Pairing of 12 active nucleons in orbits of a spherical Nilsson potential: quasi-spin bounds

Above a frozen core, the model keeps seven levels (0i13/2, 1f7/2, 1f5/2, 2p3/2, 2p1/2, 0j15/2, 0i11/2) at ε = 0, 0.1, 3.4, 3.9, 5.3, 5.8, 6.2 MeV, with room for Ω = 7, 4, 3, 2, 1, 8, 6 time-reversed pairs. All 12 nucleons are paired (seniority 0). With p_j pairs in level j, and S₊ = Σ S_j₊ creating a pair in any state,
H = 0.2 p₂ + 6.8 p₃ + 7.8 p₄ + 10.6 p₅ + 11.6 p₆ + 12.4 p₇ − G S₊S₋, G = 0.3 MeV.
Bound the lowest energy E in this sector.

Bounds are rounded outwards (lower ones down, upper ones up), and the terms that go into them to the safe side. Gaps come from the printed numbers, unless stated otherwise.

The levels are quasi-spins 7/2, 2, 3/2, 1, 1/2, 4, 3, with S_j₊S_j₋ = p_j(Ω_j − p_j + 1). The Fermi sea p = (6, 0, 0, 0, 0, 0, 0) gives E ≤ 0 − 0.3·(6·2) = −3.6. The total quasi-spin is ≤ 31/2, so its Casimir gives S₊S₋ ≤ 6·26 = 156 and E ≥ 0 − 0.3·156 = −46.8. The state φ that attains 156 fills each level to 6/31, and has energy (6/31)·214.6 − 46.8 ≤ −5.26.

Schur complement. The state φ draws 6 of 31 places without replacement, so its energy variance is (6·25/30)·[2371.96/31 − (214.6/31)²] ≤ 142.964. Orthogonal to φ the quasi-spin is ≤ 29/2, so S₊S₋ ≤ 5·25 and H ≥ 0 − 0.3·125 = −37.5. With φ's energy rounded down, the lower root of (−5.265 − E)(−37.5 − E) = 142.964 gives E ≥ −41.46.

Cauchy–Schwarz. With weights w = 0.332, 0.206, 0.095, 0.057, 0.023, 0.168, 0.119 of sum 1, S₊S₋ ≤ Σ S_j₊S_j₋/w_j, so H ≥ Σ f_j(p_j) with convex f_j:
f₁ = −(0.3/0.332) p(8 − p), increments −6.33, −4.52, −2.71, −0.90, 0.90, 2.71, 4.52
f₂ = 0.2 p − (0.3/0.206) p(5 − p), increments −5.63, −2.71, 0.20, 3.11
f₃ = 6.8 p − (0.3/0.095) p(4 − p), increments −2.67, 3.64, 9.96
f₄ = 7.8 p − (0.3/0.057) p(3 − p), increments −2.73, 7.80
f₅ = 10.6 p − (0.3/0.023) p(2 − p), increments −2.44
f₆ = 11.6 p − (0.3/0.168) p(9 − p), increments −2.69, 0.89, 4.46, 8.03, 11.60, 15.17, 18.74, 22.31
f₇ = 12.4 p − (0.3/0.119) p(7 − p), increments −2.73, 2.32, 7.36, 12.40, 17.44, 22.48
The 6 smallest increments end at −2.71 (next: −2.71) and give p = (2, 2, 0, 1, 0, 0, 1), so E ≥ −10.844 − 8.338 + 0 − 2.727 + 0 + 0 − 2.727 ≥ −24.64.

Two-level pieces. Write H as a sum of six pieces, each with one step of the spectrum and a share of G, so that E is at least the sum of their minima. With q pairs above level k, a piece is tridiagonal in q, for two quasi-spins that Perron–Frobenius makes maximal.
k | piece | quasi-spins | q | lowest ≥
1 | 0.2 q − 0.006 S₊S₋ | 7/2, 12 | 0 to 6 | −0.261
2 | 6.6 q − 0.192 S₊S₋ | 11/2, 10 | 0 to 6 | −13.507
3 | 1 q − 0.024 S₊S₋ | 7, 17/2 | 0 to 6 | −1.953
4 | 2.8 q − 0.057 S₊S₋ | 8, 15/2 | 0 to 6 | −5.036
5 | 1 q − 0.018 S₊S₋ | 17/2, 7 | 0 to 6 | −1.644
6 | 0.8 q − 0.003 S₊S₋ | 25/2, 3 | 0 to 6 | −0.368
Piece 1 has diagonal (−0.072, −0.034, 0.028, 0.114, 0.224, 0.358, 0.516) and off-diagonal −0.006·(√288, √690, √1056, √1260, √1200, √798). Shifted by 0.261, its pivots are 0.189, 0.172, 0.145, 0.112, 0.0810, 0.0857, 0.44 > 0.
Piece 2 has diagonal (−6.912, −3.96, −0.24, 4.248, 9.504, 15.528, 22.32) and off-diagonal −0.192·(√720, √1330, √1728, √1836, 40, √990). Shifted by 13.507, its pivots are 6.60, 5.52, 4.39, 3.24, 2.13, 1.28, 7.3 > 0.
Piece 3 has diagonal (−1.296, −0.608, 0.176, 1.056, 2.032, 3.104, 4.272) and off-diagonal −0.024·(√918, 40, √1980, √2016, √1690, √1008). Shifted by 1.953, its pivots are 0.657, 0.540, 0.423, 0.312, 0.265, 1.39, 5.8 > 0.
Summing all six, E ≥ −22.77.

Barta. No off-diagonal element of H is positive, so E is at least the least local energy Hψ/ψ of any ψ > 0. With the amplitude Π x_j^p_j on each placement of the 6 pairs, Hψ/ψ = Σ 2ε_j p_j − G[6 + (Σ p_j/x_j)(Σ (Ω_j − p_j) x_j)]. For x = 1, 0.963, 0.433, 0.406, 0.333, 0.313, 0.299, the five lowest of the 603 fillings p and the highest are
(0, 0, 3, 2, 1, 0, 0): 46.6 − 0.3·(6 + 14.858·15.15) ≥ −22.73
(0, 0, 3, 0, 1, 2, 0): 54.2 − 0.3·(6 + 16.322·15.336) ≥ −22.70
(0, 0, 3, 2, 0, 1, 0): 47.6 − 0.3·(6 + 15.04941·15.17) ≥ −22.69
(0, 0, 3, 1, 1, 1, 0): 50.4 − 0.3·(6 + 15.5894·15.243) ≥ −22.69
(2, 4, 0, 0, 0, 0, 0): 0.8 − 0.3·(6 + 6.154·11.742) ≥ −22.68
(3, 0, 0, 0, 0, 0, 3): 37.2 − 0.3·(6 + 13.034·13.697) ≥ −18.16
So E ≥ −22.73.

The projected BCS state (S₁₊ + 0.97 S₂₊ + 0.41 S₃₊ + 0.37 S₄₊ + 0.29 S₅₊ + 0.27 S₆₊ + 0.26 S₇₊)⁶|0⟩/6! has a squared norm of about 1814, the t⁶ coefficient of (1 + t)⁷ (1 + 0.9409 t)⁴ (1 + 0.1681 t)³ (1 + 0.1369 t)² (1 + 0.0841 t) (1 + 0.0729 t)⁸ (1 + 0.0676 t)⁶. It has ⟨p⟩ ≈ 3.08, 1.69, 0.324, 0.179, 0.0564, 0.394, 0.275 and, from unrounded values, Σ 2ε_j⟨p_j⟩ ≤ 12.5068 and ⟨S₊S₋⟩ ≥ 110.752, so E ≤ 12.5068 − 0.3·110.752 ≤ −20.718. Barta's least and greatest local energies Hψ/ψ for a converged ψ > 0 (603 components, 40 ms) give −20.734 ≤ E ≤ −20.733, with ⟨p⟩ ≈ 3.08, 1.69, 0.317, 0.178, 0.0576, 0.401, 0.271. That upper bound is a gain of 17.133 MeV on the sea, of which this projected state misses 0.088%.

The column G = 0.3 gives the gap from each lower bound above to −20.733, as a share of that gain. The other two use their own gains, and retuned, unrounded bounds.
method | G = 0.075 | G = 0.3 | G = 1.2 | time
Casimir | 482% | 152% | 28% | <1 ms
Schur | 537% | 121% | 7.7% | <1 ms
Cauchy–Schwarz | 27% | 23% | 21% | 0.2 s
two-level pieces | 31% | 12% | 0.65% | 0.3 s
Barta | 17% | 12% | 0.61% | 60 ms